The best order of 6 unequal parallel dipoles in a linear harmonic trap

6 classical particles move on the x axis: 2 of kind A (moment q = 2, trap energy 0.5x²), 2 of kind B (moment q = 2, trap energy x²), 1 of kind C (moment q = 3, trap energy 1.5x²) and 1 of kind D (moment q = 3, trap energy 2x²). A pair at distance r adds qq′/r³. Find the order in the ground state, and enclose its energy E₀.

Bounds, including the cost of other orders, are rounded outwards (lower ones down, upper ones up), and the closest rival's energy down and its slack up. Percentages come from the printed bounds.

Clusters first. Write each trap energy as kx²/2. The k total 13, so Lagrange's identity bounds the trap energy below by Σ_pairs kk′r²/26, and each pair can be minimized alone.
pair | number | energy | best r | minimum
AA | 1 | (1/26)r² + 4/r³ | 2.746 | 0.4832
AB | 4 | (1/13)r² + 4/r³ | 2.39 | 0.7324
AC | 2 | (3/26)r² + 6/r³ | 2.39 | 1.0986
AD | 2 | (2/13)r² + 6/r³ | 2.256 | 1.3056
BB | 1 | (2/13)r² + 4/r³ | 2.081 | 1.1101
BC | 2 | (3/13)r² + 6/r³ | 2.081 | 1.6651
BD | 2 | (4/13)r² + 6/r³ | 1.964 | 1.9789
CD | 1 | (6/13)r² + 9/r³ | 1.964 | 2.9683
So E₀ ≥ 19.58. The sum of a triple's three such pair energies has the minimum (certified as below) ABA 2.275 (×2), ACA 3.034 (×1), ADA 3.385 (×1), ABB 3.173 (×2), ACB 4.154 (×4), ADB 4.574 (×4), ADC 6.165 (×2), BCB 5.628 (×1), BDB 6.098 (×1), BDC 8.085 (×2). Each pair lies in 4 triples, and dividing the total by 4 gives E₀ ≥ 23.11. The 15 clusters of 4, divided by 6, give 27.16. The 6 clusters of 5, divided by 4, give 30.74.

In a fixed order each pair energy is convex in x′ − x, so it lies above its tangent at trial positions, a constant force 3qq′/r⁴. The particles then decouple. With G the net force on one from the others, minimizing kx²/2 − Gx gives E ≥ E_trial − Σ (kx − G)²/(2k) for that whole order. Take ABCDBA at −3.42, −2.01, −0.72, 0.61, 1.91, 3.33. For each later particle, a row gives the distance, the pair energy and the force on that particle.
A₁ | 1.41, 1.42693, 3.036 | 2.7, 0.304832, 0.339 | 4.03, 0.091672, 0.068 | 5.33, 0.026417, 0.015 | 6.75, 0.013006, 0.006
B₂ | 1.29, 2.795002, 6.5 | 2.62, 0.333616, 0.382 | 3.92, 0.066405, 0.051 | 5.34, 0.026269, 0.015
C₃ | 1.33, 3.825495, 8.629 | 2.63, 0.329825, 0.376 | 4.05, 0.09032, 0.067
D₄ | 1.3, 2.730997, 6.302 | 2.72, 0.298157, 0.329
B₅ | 1.42, 1.396995, 2.951
particle | G | kx | slack
A₁ | −3.464 | −3.42 | 0.000968
B₂ | −3.912 | −4.02 | 0.00292
C₃ | −2.233 | −2.16 | 0.000888
D₄ | 2.448 | 2.44 | 8.00×10⁻⁶
B₅ | 3.793 | 3.82 | 0.000182
A₆ | 3.368 | 3.33 | 0.000722
The rows' pair energies sum to 1.862857 + 3.221292 + 4.24564 + 3.029154 + 1.396995, and the trap adds 20.602650. The minimum for ABCDBA is therefore in [34.3528, 34.3586].

trial for ABCDBA | lower | upper | gap/E₀
equal spacing 1.4 from −3.5, matched to the equilibrium | 32.0 | 34.8 | 8.1%
equilibrium rounded to 0.1 | 33.96 | 34.38 | 1.2%
equilibrium rounded to 0.01 | 34.3528 | 34.3586 | 0.017%
equilibrium rounded to 0.001 | 34.358254 | 34.358316 | 0.00018%
Measured from the final upper bound, the cluster bounds leave 43%, 33%, 21% and 11%.

The closest rival, ABBDCA, taken at −3.48, −2.08, −0.92, 0.3, 1.68, 3.25, has the unbalanced forces −0.043, −0.01, 0.188, −0.108, −0.049, 0.011, so it can't go below its energy less its slack, 34.843 − 0.012 = 34.831. Certifying all 90 orders (up to reflection) at their equilibria, in interval arithmetic, took 0.1 s. The table has the lowest 14 and the highest two.
rank | order | spacings | E, at least
1 | ABCDBA | 1.41, 1.29, 1.33, 1.30, 1.42 | 34.358311
2 | ABBDCA | 1.40, 1.16, 1.22, 1.38, 1.57 | 34.842
3 | ABDBCA | 1.42, 1.29, 1.21, 1.24, 1.56 | 35.086
4 | ABBCDA | 1.40, 1.15, 1.20, 1.34, 1.59 | 36.10
5 | ABCBDA | 1.41, 1.27, 1.20, 1.21, 1.58 | 36.23
6 | AACDBB | 1.37, 1.35, 1.33, 1.25, 1.25 | 36.47
7 | AABDCB | 1.36, 1.22, 1.23, 1.34, 1.38 | 36.54
8 | AADCBB | 1.38, 1.36, 1.32, 1.23, 1.24 | 36.95
9 | ACBBDA | 1.55, 1.22, 1.08, 1.21, 1.58 | 37.07
10 | AABCDB | 1.36, 1.21, 1.22, 1.32, 1.40 | 37.29
11 | AADBCB | 1.38, 1.36, 1.20, 1.21, 1.37 | 37.41
12 | ABCDAB | 1.41, 1.28, 1.32, 1.28, 1.22 | 37.63
13 | AACBDB | 1.36, 1.34, 1.20, 1.20, 1.39 | 37.65
14 | AABDBC | 1.36, 1.22, 1.23, 1.22, 1.29 | 37.65
89 | CBBAAD | 1.24, 1.05, 1.03, 1.04, 1.17 | 50.89
90 | CBAABD | 1.23, 1.03, 1.02, 1.02, 1.19 | 51.71
The first equilibrium's energy is at most 34.358312. So 34.358311 ≤ E₀ ≤ 34.358312, and the ground state is ABCDBA. Any inequivalent order costs at least 0.48 more, about 1.4% of E₀.